Weighted clusters for the spin-1/2 XXZ model on the honeycomb lattice, Δ = 0.5

Spins 1/2 sit on the infinite honeycomb lattice. Its 2D cell has two sites (A1, A2), and A2(−1,0) is A2 shifted by (−1,0) cells. Each cell's three bonds are equivalent, with J = 1: A1–A2, A1–A2(−1,0), A1–A2(0,−1).
H = Σ J (SˣᵢSˣⱼ + SʸᵢSʸⱼ + Δ SᶻᵢSᶻⱼ) counts each bond once, with Δ = 0.5 and ħ = 1. Bound the ground-state energy per site, e.

Bounds are rounded outwards (lower ones down, upper ones up), and a tiny safety margin can shift even round values. Unless stated otherwise, gaps and percentages come from the printed numbers.

Let t be the mean of ⟨SˣSˣ + SʸSʸ⟩ over the bonds and z that of ⟨SᶻSᶻ⟩ over the bonds. Then e = 1.5 t + 0.75 z. One bond splits by its total Sᶻ, with levels −0.625, 0.375, 0.125. Term by term, e ≥ −(3/2) × 0.625 = −0.9375.

Any state bounds e from above. These repeat a unit along the given cell vectors, perhaps with commuting or disjoint gates on top, so that interval arithmetic can evaluate them on the infinite lattice.
optimized unit | repeated by | e ≤
two unentangled spins | (1,0) (0,1) | −0.375 + 10⁻⁶
two spins with 3 commuting gates exp(−iθSᶻSᶻ), one a bond, in local axes | (1,0) (0,1) | −0.4641
one 16-site cluster | (3,−2) (1,2) | −0.4552
one 16-site cluster joined by four 4-site gates | (3,−2) (1,2) | −0.4737

For Anderson's cluster bound, spread one cell's total couplings, 3 for t and 1.5 for z, over the matching terms in a cluster, to make an operator W. Averaged over its symmetry copies, ⟨W⟩ = 2e in the ground state, so e ≥ λ/2 for its lowest eigenvalue λ. The weights can be tuned, and other terms added with weights that cancel over equivalent places, since neither changes that average. These are six of 31 clusters tried with tuned weights, each the best trade-off of bound and simplicity in its size range, except II, picked as a weaker contrast:
I, A1 with its three neighbours: A1, A2, A2(−1,0), A2(0,−1)
II, a hexagon: A1, A2, A1(1,0), A2(1,−1), A1(1,−1), A2(0,−1)
III, A1 with two of its three neighbours and four further sites: A1, A2(−1,0), A2(0,−1), A1(1,−1), A1(−1,1), A1(−1,0), A1(0,−1)
IV, A1 with its three neighbours and five further sites: A1, A2, A2(−1,0), A2(0,−1), A1(−1,0), A1(0,−1), A2(−1,−1), A1(1,−1), A1(−1,1)
V, a hexagon with its six neighbours: A1, A2, A1(1,0), A2(1,−1), A1(1,−1), A2(0,−1), A1(0,1), A1(0,−1), A2(1,0), A2(−1,0), A1(2,−1), A2(1,−2)
VI, a bond with its four neighbours and eight further sites: A1, A2, A1(1,0), A1(0,1), A2(−1,0), A2(0,−1), A1(1,−1), A1(−1,1), A2(1,−1), A2(−1,1), A1(−1,0), A1(0,−1), A2(1,0), A2(0,1)

The table has certified lower bounds on e, with the number of free weights in brackets. The gap is from a row's best bound to the best trial state's energy, relative to that energy's magnitude, 0.4737.
cluster | sites | bonds | equal weights | tuned weights | added pair terms | added four-site terms | gap | seconds
I | 4 | 3 | −0.5626 | none free | none free | none free | 19% | <0.1
II | 6 | 6 | −0.5921 | none free | none free | none free | 25% | 0.2
III | 7 | 6 | −0.5374 | −0.5296 (4) | −0.5078 (12) | −0.5058 (39) | 6.8% | 0.3
IV | 9 | 9 | −0.5425 | −0.5125 (8) | −0.4997 (30) | not run | 5.5% | 0.9
V | 12 | 12 | −0.5463 | −0.5028 (2) | −0.4946 (6) | −0.4941 (40) | 4.3% | 5
VI | 14 | 15 | −0.5323 | −0.4974 (8) | −0.4922 (38) | not run | 3.9% | 12
On VI, tuned weights close 60% of the gap from −0.5323 and added pair terms 8.9%. The 4 sites of I beat the 6 of II by 0.0295.

Number the sites of VI from 1 to 14. Each row's terms share its weight evenly.
for | terms | equal weight | mean in a ground state of that W | tuned weight
t | 1–2 | 0.2 | −0.338 | 0.63
t | 1–5, 1–6, 2–3, 2–4 | 0.8 | −0.219 | 1.64
t | 3–9, 4–10, 5–8, 6–7 | 0.8 | −0.225 | 0.56
t | 3–13, 4–14, 5–11, 6–12 | 0.8 | −0.396 | 0.24
t | 7–9, 8–10 | 0.4 | −0.402 | −0.07
z | 1–2 | 0.1 | −0.123 | 0.18
z | 1–5, 1–6, 2–3, 2–4 | 0.4 | −0.062 | 0.58
z | 3–9, 4–10, 5–8, 6–7 | 0.4 | −0.068 | 0.04
z | 3–13, 4–14, 5–11, 6–12 | 0.4 | −0.164 | 0.51
z | 7–9, 8–10 | 0.2 | −0.172 | 0.19
Equal weights let t be −0.402 on 7–9 but −0.219 on the equivalent 1–5. Tuning gives these two terms the weights −0.035 and 0.41, and both means become −0.287 in a mixture of the tuned W's lowest states. For total Sᶻ = 0, 1, 2, 3, 4, W's lowest levels are −0.9946, −0.9882, −0.9679, −0.9203, −0.8082, and no other sector goes below the least of them. With these rounded weights, interval Cholesky factorization proves W ≥ −0.9947, so e ≥ −0.4974.

That optimum still tells apart operators that the lattice makes equivalent. Added terms equalize the sets (a), (b) and (c) in turn, each the best of up to four tried, using 14 of the 30 further free weights.
set | added terms | mean just before its turn | weight
(a) | SˣSˣ + SʸSʸ on 1–3, 1–4, 2–5, 2–6 | 0.190 | −0.25
(a) | SˣSˣ + SʸSʸ on 1–7, 1–8, 2–9, 2–10 | 0.191 | −0.06
(a) | SˣSˣ + SʸSʸ on 1–11, 1–12, 2–13, 2–14 | 0.188 | −0.08
(a) | SˣSˣ + SʸSʸ on 3–4, 5–6 | 0.201 | 0.11
(a) | SˣSˣ + SʸSʸ on 3–7, 4–8, 5–10, 6–9 | 0.193 | −0.03
(a) | SˣSˣ + SʸSʸ on 7–12, 8–11, 9–13, 10–14 | 0.222 | 0.28
(a) | SˣSˣ + SʸSʸ on 11–12, 13–14 | 0.224 | 0.03
(b) | Sᶻ₁Sᶻ₃, Sᶻ₁Sᶻ₄, Sᶻ₂Sᶻ₅, Sᶻ₂Sᶻ₆ | 0.010 | −0.07
(b) | Sᶻ₁Sᶻ₇, Sᶻ₂Sᶻ₉, Sᶻ₁Sᶻ₈, Sᶻ₂Sᶻ₁₀ | 0.010 | −0.06
(b) | Sᶻ₂Sᶻ₁₃, Sᶻ₂Sᶻ₁₄, Sᶻ₁Sᶻ₁₁, Sᶻ₁Sᶻ₁₂ | 0.014 | −0.07
(b) | Sᶻ₃Sᶻ₄, Sᶻ₅Sᶻ₆ | 0.014 | 0.02
(b) | Sᶻ₅Sᶻ₁₀, Sᶻ₆Sᶻ₉, Sᶻ₃Sᶻ₇, Sᶻ₄Sᶻ₈ | 0.017 | 0.01
(b) | Sᶻ₉Sᶻ₁₃, Sᶻ₁₀Sᶻ₁₄, Sᶻ₈Sᶻ₁₁, Sᶻ₇Sᶻ₁₂ | 0.038 | 0.17
(b) | Sᶻ₁₁Sᶻ₁₂, Sᶻ₁₃Sᶻ₁₄ | 0.024 | 0
(c) | SˣSˣ + SʸSʸ on 3–8, 4–7, 5–9, 6–10 | 0.195 | −0.04
(c) | SˣSˣ + SʸSʸ on 3–12, 4–11, 5–14, 6–13 | 0.197 | 0
(c) | SˣSˣ + SʸSʸ on 7–11, 8–12, 9–14, 10–13 | 0.238 | 0.04
The ten earlier weights are now 0.42, 1.66, 0.44, 0.5, −0.02, 0.4, 0.5, 0.34, 0.22, 0.04. With this rounding, W ≥ −0.9851, so e ≥ −0.4926, a gain of 0.0048. With unrounded weights, the three steps bring 67.8%, 22.6% and 9.6% of the gain. The table's −0.4922 comes from a separate certificate, with all 38 free weights tuned to seven decimals.

The best lower bound is the table's entry for VI with added pair terms, whose certificate isn't printed. So −0.4922 ≤ e ≤ −0.4737, which is 0.0987 to 0.1172 below the unentangled state's −0.375. Quantum Monte Carlo on 968 sites at temperature 1/40 gives an uncertified −0.4768 ± 0.0001, 83% of the way from the lower bound to the upper.
uncertified mean | optimum of cluster VI | best trial state | difference × coefficient in e
t | −0.2857 | −0.2776 | 0.0122
z | −0.0847 | −0.0765 | 0.0062
The last column adds up to 0.0184, which differs from cluster VI's gap of 0.0185 owing to rounding.

Retuning cluster V, without added terms, at other values of Δ gives these bounds, beside its uncertified means:
Δ | e ≥ | t | z
−0.1 | −0.4339 | −0.30 | −0.06
0.1 | −0.4541 | −0.30 | −0.07
0.3 | −0.4769 | −0.29 | −0.08
0.7 | −0.5322 | −0.28 | −0.10
0.9 | −0.5660 | −0.27 | −0.12
1.3 | −0.6500 | −0.22 | −0.16
Used as a trial state at another Δ, the original ground state has energy e + (1.5 z)(Δ − 0.5), which can't be below that row's bound. Since e ≤ −0.4737, Δ = 1.3 gives z ≥ (−0.6500 + 0.4737)/1.2 ≥ −0.147 and Δ = −0.1 gives z ≤ (−0.4339 + 0.4737)/(−0.9) ≤ −0.044.